Bazley's bounds for two particles in a two-dimensional trap, with van der Waals repulsion

Two particles in ℝ² have H = ½(p₁² + p₂² + r₁² + r₂²) + V in oscillator units, with V = 10/r⁶ at distance r. E is the lowest level with relative angular momentum 0 (as for bosons) and an unexcited centre of mass.

Bounds are rounded outwards (lower ones down, upper ones up). Gaps come from the printed numbers.

Write the state as f(r) times the free exp(−r²/4). On f, H = 2 + K + V, and means ⟨…⟩ have the weight r exp(−r²/2). Here Krᵏ = k rᵏ − k² rᵏ⁻², so Kr² = −4 + 2r². ⟨Krᵏ⟩ = 0 gives ⟨r²⟩ = 2, ⟨r⁴⟩ = 8, ⟨r⁶⟩ = 48, ⟨r⁸⟩ = 384 and ⟨r¹⁰⟩ = 3840.

K has eigenfunctions f₀ = 1 and f₁ = 1 − (1/2)r², at 0 and 2, and ⟨f₁²⟩ = ⟨1 − r² + (1/4)r⁴⟩ = 1 − 2 + 2 = 1. If P projects on the first n, Schwarz's inequality gives Bazley's V ≥ P(PV⁻¹P)⁻¹P. K plus this smaller operator is an n × n matrix with all other levels untouched, so its levels are lower bounds. V⁻¹ = r⁶/10 needs
⟨f₀|r⁶|f₀⟩ = ⟨r⁶⟩ = 48
⟨f₀|r⁶|f₁⟩ = ⟨r⁶ − (1/2)r⁸⟩ = 48 − 192 = −144
⟨f₁|r⁶|f₁⟩ = ⟨r⁶ − r⁸ + (1/4)r¹⁰⟩ = 48 − 384 + 960 = 624.
Normalized, V⁻¹ ≈ [[4.800, −14.40], [−14.40, 62.40]], which is inverted before rounding.
n = 1 gives the level 10/48 ≈ 0.208 < 2, so E − 2 ≥ 0.208.
For n = 2, inverting and adding K gives [[0.677, 0.156], [0.156, 2.052]], with lowest eigenvalue 1.3645 − √(0.6875² + 0.156²) ≈ 0.660 < 4, so E − 2 ≥ 0.659.

Against the weight's r, ⟨r⁻⁶⟩ diverges, so first-order theory gives no upper bound. Here are the bounds on E − 2, with gaps relative to V's shift of this level, about 1.50.
n | lower | below the final upper bound
1 | 0.208 | 86%
2 | 0.659 | 56%
4 | 1.374 | 8.2%
8 | 1.436 | 4.1%
16 | 1.470 | 1.8%
32 | 1.4957 | 0.095%
Inner projections and Rayleigh–Ritz on 24 powers of r, odd ones included and the trial ones starting at r³ (0.23 s), give 1.497019 ≤ E − 2 ≤ 1.497118. Altogether 3.497019 ≤ E ≤ 3.497118.